Eight impenetrable particles of unequal masses

Point particles of masses 1, 2, 2, 3, 4, 6, 1 and 2 keep that order in a hard box of length 1. H = −Σ(1/mᵢ)∂ᵢ², and ψ vanishes at every contact, so this is a billiard in an 8-simplex. Bound its ground energy E, in units of π².

Bounds are rounded outwards (lower ones down, upper ones up). Percentages come from the printed bounds.

Equal masses m are free fermions with E = 204/m, and adding mass lowers E, so 34 ≤ E ≤ 204.

Let s₀, …, s₈ be the gaps. Their product φ is positive, and its local energy Hφ/φ, whose minimum is a lower bound (Barta), is 2/(s₀s₁) + 1/(s₁s₂) + 1/(s₂s₃) + 2/(3s₃s₄) + 1/(2s₄s₅) + 1/(3s₅s₆) + 2/(s₆s₇) + 1/(s₇s₈). Apply AM–GM with the weights (8, 4, 5, 4, 4, 2, 7, 6)/40. The resulting monomial is least at s = (8, 12, 9, 9, 8, 6, 9, 13, 6)/80, so π²E ≥ 8×40³/(6¹²·7⁷·8²⁸·9²⁷·10⁵·12²⁴·13¹³·16⁴)^(1/40), or E ≥ 63.44.

Dropping the kinetic energy of every (k + 1)-th particle turns it into a wall that may stand anywhere. A block between walls costs e/length², and by Hölder the blocks together cost at least (Σ∛e)³. Unequal blocks are triangles and tetrahedra, certified by finite elements. Their e and all cube roots are rounded down.

k | frozen particles | blocks' masses and e | cost
1 | 1, 3, 5, 7 | (2) 1/2; (3) 1/3; (6) 1/6; (2) 1/2 | (0.793 + 0.693 + 0.550 + 0.793)³ ≥ 22.64
1 | 2, 4, 6, 8 | (1) 1; (2) 1/2; (4) 1/4; (1) 1 | (1 + 0.793 + 0.629 + 1)³ ≥ 40.07
2 | 1, 4, 7 | (2, 2) 5/2; (4, 6) 1.031; (2) 1/2 | (1.357 + 1.010 + 0.793)³ ≥ 31.55
2 | 2, 5, 8 | (1) 1; (2, 3) 2.062; (6, 1) 2.475 | (1 + 1.272 + 1.352)³ ≥ 47.59
2 | 3, 6 | (1, 2) 3.643; (3, 4) 1.450; (1, 2) 3.643 | (1.538 + 1.131 + 1.538)³ ≥ 74.45
3 | 1, 5 | (2, 2, 3) 6.125; (6, 1, 2) 6.729 | (1.829 + 1.887)³ ≥ 51.31
3 | 2, 6 | (1) 1; (2, 3, 4) 4.953; (1, 2) 3.643 | (1 + 1.704 + 1.538)³ ≥ 76.33
3 | 3, 7 | (1, 2) 3.643; (3, 4, 6) 3.419; (2) 1/2 | (1.538 + 1.506 + 0.793)³ ≥ 56.49
3 | 4, 8 | (1, 2, 2) 9.163; (4, 6, 1) 5.857 | (2.092 + 1.802)³ ≥ 59.04

Each particle moves in k of its k + 1 rows, so E ≥ 22.64 + 40.07 ≥ 62.71, E ≥ (31.55 + 47.59 + 74.45)/2 ≥ 76.79 and E ≥ (51.31 + 76.33 + 56.49 + 59.04)/3 ≥ 81.05. From above, try Πsᵃ, with a power a for each gap.

gap | adjacent Σ1/m | a | Σ(1/m)/(2a − 1) | mean s
s₀ | 1 | 3/2 | 1/2 | 4/35.5 = 0.113
s₁ | 1 + 1/2 = 3/2 | 7/4 | 3/5 | 4.5/35.5 = 0.127
s₂ | 1/2 + 1/2 = 1 | 3/2 | 1/2 | 4/35.5 = 0.113
s₃ | 1/2 + 1/3 = 5/6 | 3/2 | 5/12 | 4/35.5 = 0.113
s₄ | 1/3 + 1/4 = 7/12 | 5/4 | 7/18 | 3.5/35.5 = 0.099
s₅ | 1/4 + 1/6 = 5/12 | 5/4 | 5/18 | 3.5/35.5 = 0.099
s₆ | 1/6 + 1 = 7/6 | 3/2 | 7/12 | 4/35.5 = 0.113
s₇ | 1 + 1/2 = 3/2 | 7/4 | 3/5 | 4.5/35.5 = 0.127
s₈ | 1/2 | 5/4 | 1/3 | 3.5/35.5 = 0.099

With Σ(2a + 1) = 35.5 and the fourth column's sum, Dirichlet's integral gives π²E ≤ 34.5×33.5×(21/5)/4. A polynomial factor improves on it:

degree | terms | E ≤ | excess over 81.05 | time
0 | 1 | 123.0 | 52% | 6 ms
1 | 9 | 121.4 | 50% | 6 ms
2 | 45 | 111.9 | 38% | 10 ms
3 | 165 | 109.9 | 36% | 40 ms

So 81.05 ≤ E ≤ 109.9, where the lower bound is that of k = 3. The last trial state has the mean gaps (0.114, 0.132, 0.116, 0.110, 0.097, 0.087, 0.120, 0.132, 0.092).